Two-electron density-matrix bounds for singlet difluorocarbene (CF₂), (18e, 12o)

The model geometry, chosen for the singlet, is C2v, with these bond lengths in Å: each C–F 1.29. Angle: F1–C–F2 105°. H is the Coulomb Hamiltonian of 18 electrons in the 12 natural orbitals of a ¹A₁ CASSCF/cc-pVTZ solution, with 3 inner orbitals (2 a₁, 1 b₂) kept full. This finite model is defined by its integrals in double precision, and its lower bounds say nothing about the continuum.

Orbitals (C2v labels; main atomic weights):
1 (a₁), 2 (b₂): mainly s; F 2s 87%
3 (a₁): in-plane π(C–F); F 2p 81%, C 2p 11%
4 (b₂): nonbonding; F 2p 96%
5 (a₁): σ(C–F); C 2s 63%, F 2p 26%
6 (b₁): π(C–F); F 2p 81%, C 2p 18%
7 (a₂): nonbonding π; F 2p 100%
8 (a₁): σ(C–F); F 2p 63%, C 2p 33%
9 (b₂): σ(C–F); F 2p 76%, C 2p 20%
10 (b₁): π*(C–F); C 2p 71%, F 2p 16%, non-valence 13%
11 (a₁): σ*(C–F); C 2p 37%, C 2s 22%, F 2p 22%, non-valence 11%
12 (b₂): σ*(C–F); C 2p 62%, F 2p 18%, non-valence 12%

The determinant Φ with occupations |222222222000⟩ lies at −236.7496 hartree. E is H's lowest singlet eigenvalue, in millihartree (mEh) from there, and −E will be called the correlation energy. How closely does each positivity condition bound E, and what does it forbid?

Energy bounds are rounded outwards (lower ones down, upper ones up). The gaps and percentages that follow come from the printed numbers, and are rounded down where marked ≥.

⟨H⟩ is linear in the one- and two-electron density matrices (the moments), so its minimum under conditions that every state obeys is a lower bound, here certified in interval arithmetic. The minimizing moments are called the optimum. With annihilators a, occupations n = a†a and their total N, ⟨B†B⟩ ≥ 0 for any linear combination B of monomials aa (D), a†a† (Q) or a†a (G). For aaa (T1) or a†aa (T2), the three-electron terms cancel in ⟨B†B + BB†⟩ ≥ 0. The moments are spin-invariant, and obey the sum rules ⟨X(N − 18)⟩ = ⟨XS_z⟩ = 0 for X = 1 or a†a. So the 18 electrons form 45 singlet and 108 triplet pairs, and the 6 holes 6 and 9. The 1,515 distinct moments fill blocks of these sizes.
operators | A₁ | A₂ | B₁ | B₂
D, Q, spin 0 | 29 | 13 | 14 | 22
D, Q, spin 1 | 17 | 13 | 14 | 22
G, spin 0 | 46 | 26 | 28 | 44
G, spin 1 | 46 | 26 | 28 | 44
T1, spin 1/2 | 161 | 125 | 126 | 160
T1, spin 3/2 | 53 | 57 | 52 | 58
T2, spin 1/2 | 488 | 376 | 380 | 484
T2, spin 3/2 | 214 | 182 | 178 | 218

H couples Φ by V = 185 mEh to a function with occupations |222222121110⟩ that lies Δ = 2101 above it, so those two alone reach about Δ/2 − √(V² + Δ²/4) = −16. Full CI (4,067 ¹A₁ functions) gives a state Ψ with the leading weights |222222222000⟩ 0.955, |222222121110⟩ 0.0056, |222222211011⟩ 0.0052, |222222112101⟩ 0.0039, |222221212110⟩ 0.0035, |222221221101⟩ 0.0034 and occupations 2.000, 2.000, 1.998, 1.996, 1.993, 1.986, 1.982, 1.979, 1.976, 0.036, 0.029, 0.026. Ψ proves E ≤ −110.991 and is numerically exact, so a lower bound's gap to that is its own slack. Among cheaper upper bounds, CISD (117 functions) gives −103.6, CISDT (618 functions) gives −108.7 and CISDTQ (1,954 functions) gives −110.872.

In the ladder, Pauli caps each spin orbital at one electron. An eigenvalue is the least value of a condition's mean square over B with coefficients of norm 1, and the last column has those below −10⁻⁵ of the next two conditions, at each optimum.
conditions | E ≥ | gap | gap over −E | seconds | eigenvalues
D | −53066 | 52955.009 | 47711% | 1.3 | Q −7.9, G −71
D+Pauli | −36547 | 36436.009 | 32828% | 1.2 | Q −1.0, G −15
DQ | −480 | 369.009 | 332% | 1.4 | G −0.65, T1 −0.15
DG | −158.6 | 47.609 | 43% | 1.7 | Q −0.050, T1 −0.028
DQG | −118.80 | 7.809 | 7.0% | 1.9 | T1 −0.0020, T2 −0.0038
DQG+T1 | −117.56 | 6.569 | 5.9% | 4.7 | T2 −0.0023
DQG+T2 | −111.355 | 0.364 | 0.33% | 46 | –
DQG+T1+T2 | −111.355 | 0.364 | 0.33% | 50 | –

D alone lets orbital 2 [mainly s] hold 7.20 electrons, and Pauli closes 31% of the D gap.

The D+Pauli optimum violates Q, for example on orbitals 2 [mainly s] and 7 [nonbonding π]. For B = a†₂↑a†₇↑, B†B = (1−n₂↑)(1−n₇↑) = 1 − n₂↑ − n₇↑ + n₂↑n₇↑ has the rounded mean 0.000 in Ψ, but −1.000 in that optimum. In all, Q closes 99% of the D+Pauli gap. Imposing this inequality alone gains next to nothing. All of Q on these 2 orbitals gives E ≥ −36497, or 0.1% of the gain from Q.

The DQ optimum violates G, for example on orbitals 11, 12 [σ*(C–F)]. For B = a†₁₁↑a₁₂↑, B†B = (1−n₁₁↑)n₁₂↑ = n₁₂↑ − n₁₁↑n₁₂↑ has the mean 0.012 in Ψ, but −0.042 in that optimum. In all, G closes 98% of the DQ gap. Imposing this inequality alone gives E ≥ −475, or 1.4% of the gain from G. All of G on these 2 orbitals gives E ≥ −472, or 2.2% of that gain.

The DG optimum violates Q, for example on orbitals 7 [nonbonding π] and 10 [π*(C–F)]. Take B₁ = a†₁₀↑a†₁₀↓ and B₂ = a†₇↑a†₇↓.
rounded mean of | Ψ | DG
B₁†B₁ = (1−n₁₀↑)(1−n₁₀↓) = 1 − n₁₀↑ − n₁₀↓ + n₁₀↑n₁₀↓ | 0.972 | 0.959
B₂†B₂ = (1−n₇↑)(1−n₇↓) = 1 − n₇↑ − n₇↓ + n₇↑n₇↓ | 0.003 | 0.000
B₁†B₂ = a₁₀↓a₁₀↑a†₇↑a†₇↓ = a†₇↑a†₇↓a₁₀↓a₁₀↑ | −0.055 | −0.080
For B = B₁ + 8B₂, the last column gives ⟨B†B⟩ = 0.959 + 64×0.000 − 16×0.080 = −0.321, against 0.284 in Ψ. In all, Q closes 84% of the DG gap. Imposing this 2×2 block alone gains next to nothing. All of Q on these 2 orbitals gains next to nothing.

The DQG optimum violates T1, for example on orbitals 5, 8, 9 [σ(C–F)] and 11 [σ*(C–F)]. Take B₁ = a₁₁↑a₉↑a₅↑ and B₂ = a₁₁↑a₉↑a₈↑ (braces are anticommutators).
rounded mean of | Ψ | DQG
{B₁†, B₁} = n₅↑n₉↑n₁₁↑ + (1−n₅↑)(1−n₉↑)(1−n₁₁↑) = 1 − n₅↑ − n₉↑ − n₁₁↑ + n₅↑n₉↑ + n₅↑n₁₁↑ + n₉↑n₁₁↑ | 0.0070 | 0.0062
{B₂†, B₂} = n₈↑n₉↑n₁₁↑ + (1−n₈↑)(1−n₉↑)(1−n₁₁↑) | 0.0018 | −0.0002
{B₁†, B₂} = [n₉↑n₁₁↑ − (1−n₉↑)(1−n₁₁↑)]a†₅↑a₈↑ = −(1 − n₉↑ − n₁₁↑)a†₅↑a₈↑ | −0.0014 | −0.0021
The last column's −0.0002 for B₂ is already impossible, and the cross term makes it worse. For B = B₁ + 2B₂, ⟨B†B + BB†⟩ = 0.0062 − 4×0.0002 − 4×0.0021 = −0.0030, against 0.0086 in Ψ. In all, T1 closes 16% of the DQG gap. Imposing this 2×2 block alone gives E ≥ −118.75, or 4.0% of the gain from T1. All of T1 on these 4 orbitals gives E ≥ −118.75, or 4.0% of that gain.

The DQG optimum violates T2, for example on orbitals 5, 8 [σ(C–F)] and 11 [σ*(C–F)]. Take B₁ = a†₅↓a₁₁↑a₈↑ and B₂ = a†₅↓a₁₁↑a₅↑.
rounded mean of | Ψ | DQG
{B₁†, B₁} = (1−n₅↓)n₈↑n₁₁↑ + n₅↓(1−n₈↑)(1−n₁₁↑) = n₅↓ − n₅↓n₈↑ − n₅↓n₁₁↑ + n₈↑n₁₁↑ | 0.00493 | 0.00504
{B₂†, B₂} = n₅↑(1−n₅↓)n₁₁↑ + (1−n₅↑)n₅↓(1−n₁₁↑) | 0.00081 | 0.00059
{B₁†, B₂} = [(1−n₅↓)n₁₁↑ − n₅↓(1−n₁₁↑)]a†₈↑a₅↑ = −(n₅↓ − n₁₁↑)a†₈↑a₅↑ | −0.00102 | −0.00225
In the last column the cross term's size exceeds the Cauchy–Schwarz limit √(0.00504×0.00059) = 0.00172. For B = B₁ + 2B₂, ⟨B†B + BB†⟩ = 0.00504 + 4×0.00059 − 4×0.00225 = −0.00160, against 0.00409 in Ψ. In all, T2 closes 95% of the DQG gap. Imposing this 2×2 block alone gives E ≥ −118.77, or 0.4% of the gain from T2. All of T2 on these 3 orbitals gives E ≥ −118.71, or 1.2% of that gain.

The DQG+T1 optimum violates T2, for example on orbitals 7 [nonbonding π], 10 [π*(C–F)] and 11, 12 [σ*(C–F)]. Take B₁ = a†₁₁↓a₁₁↑a₁₀↑, B₂ = a†₁₂↓a₁₂↑a₁₀↑ and B₃ = a†₇↓a₁₀↑a₇↑.
rounded mean of | Ψ | DQG+T1
{B₁†, B₁} = n₁₀↑n₁₁↑(1−n₁₁↓) + (1−n₁₀↑)(1−n₁₁↑)n₁₁↓ = n₁₁↓ + n₁₀↑n₁₁↑ − n₁₀↑n₁₁↓ − n₁₁↑n₁₁↓ | 0.00825 | 0.00593
{B₂†, B₂} = n₁₀↑n₁₂↑(1−n₁₂↓) + (1−n₁₀↑)(1−n₁₂↑)n₁₂↓ | 0.00765 | 0.00536
{B₃†, B₃} = n₇↑(1−n₇↓)n₁₀↑ + (1−n₇↑)n₇↓(1−n₁₀↑) | 0.00042 | 0.00021
{B₁†, B₂} = [n₁₀↑ + (1−n₁₀↑)]a†₁₁↑a†₁₂↓a₁₂↑a₁₁↓ = a†₁₁↑a†₁₂↓a₁₂↑a₁₁↓ | −0.00245 | −0.00209
{B₁†, B₃} = −[n₁₀↑ + (1−n₁₀↑)]a†₇↓a†₁₁↑a₁₁↓a₇↑ = −a†₇↓a†₁₁↑a₁₁↓a₇↑ | −0.00035 | −0.00083
{B₂†, B₃} = −[n₁₀↑ + (1−n₁₀↑)]a†₇↓a†₁₂↑a₁₂↓a₇↑ = −a†₇↓a†₁₂↑a₁₂↓a₇↑ | −0.00023 | −0.00086
For B = B₁ + B₂ + 4B₃, the last column gives ⟨B†B + BB†⟩ = 0.00593 + 0.00536 + 16×0.00021 − 2×0.00209 − 8×0.00083 − 8×0.00086 = −0.00305, against 0.01308 in Ψ. In all, T2 closes 94% of the DQG+T1 gap. Imposing this 3×3 block alone gains next to nothing. All of T2 on these 4 orbitals gains next to nothing.

The optima's moments, here and above, are uncertified. In this selection, n with no arrow counts both spins, and S is an orbital's spin.
rounded mean of | Ψ | DQG+T1+T2 | DQG+T1 | DQG | DQ
n₁ | 2.000 | 2.000 | 2.000 | 2.000 | 1.999
n₂ | 2.000 | 2.000 | 1.999 | 2.000 | 1.999
n₃ | 1.998 | 1.998 | 1.997 | 1.997 | 1.964
n₄ | 1.996 | 1.996 | 1.995 | 1.995 | 1.894
n₅ | 1.993 | 1.993 | 1.991 | 1.990 | 1.923
n₆ | 1.986 | 1.986 | 1.984 | 1.984 | 1.919
n₇ | 1.982 | 1.981 | 1.979 | 1.980 | 1.897
n₈ | 1.979 | 1.978 | 1.977 | 1.976 | 1.909
n₉ | 1.976 | 1.976 | 1.974 | 1.974 | 1.894
n₁₀ | 0.036 | 0.037 | 0.046 | 0.047 | 0.302
n₁₁ | 0.029 | 0.030 | 0.030 | 0.030 | 0.150
n₁₂ | 0.026 | 0.026 | 0.027 | 0.028 | 0.149
a†₁₀↑a†₁₀↓a₇↓a₇↑ | −0.055 | −0.055 | −0.060 | −0.060 | −0.209
a†₁₀↑a†₁₀↓a₆↓a₆↑ | −0.047 | −0.047 | −0.059 | −0.059 | −0.101
a†₁₁↑a†₁₁↓a₉↓a₉↑ | −0.044 | −0.044 | −0.044 | −0.045 | −0.117
S₇·S₁₀ | −0.008 | −0.008 | −0.008 | −0.008 | 0.000
S₆·S₁₀ | −0.006 | −0.006 | −0.004 | −0.005 | −0.036

So −111.355 ≤ E ≤ −110.991. CISD provably holds at least 103.6/118.80 ≥ 87.2% of the correlation energy by DQG, and 103.6/111.355 ≥ 93.0% by DQG+T1+T2.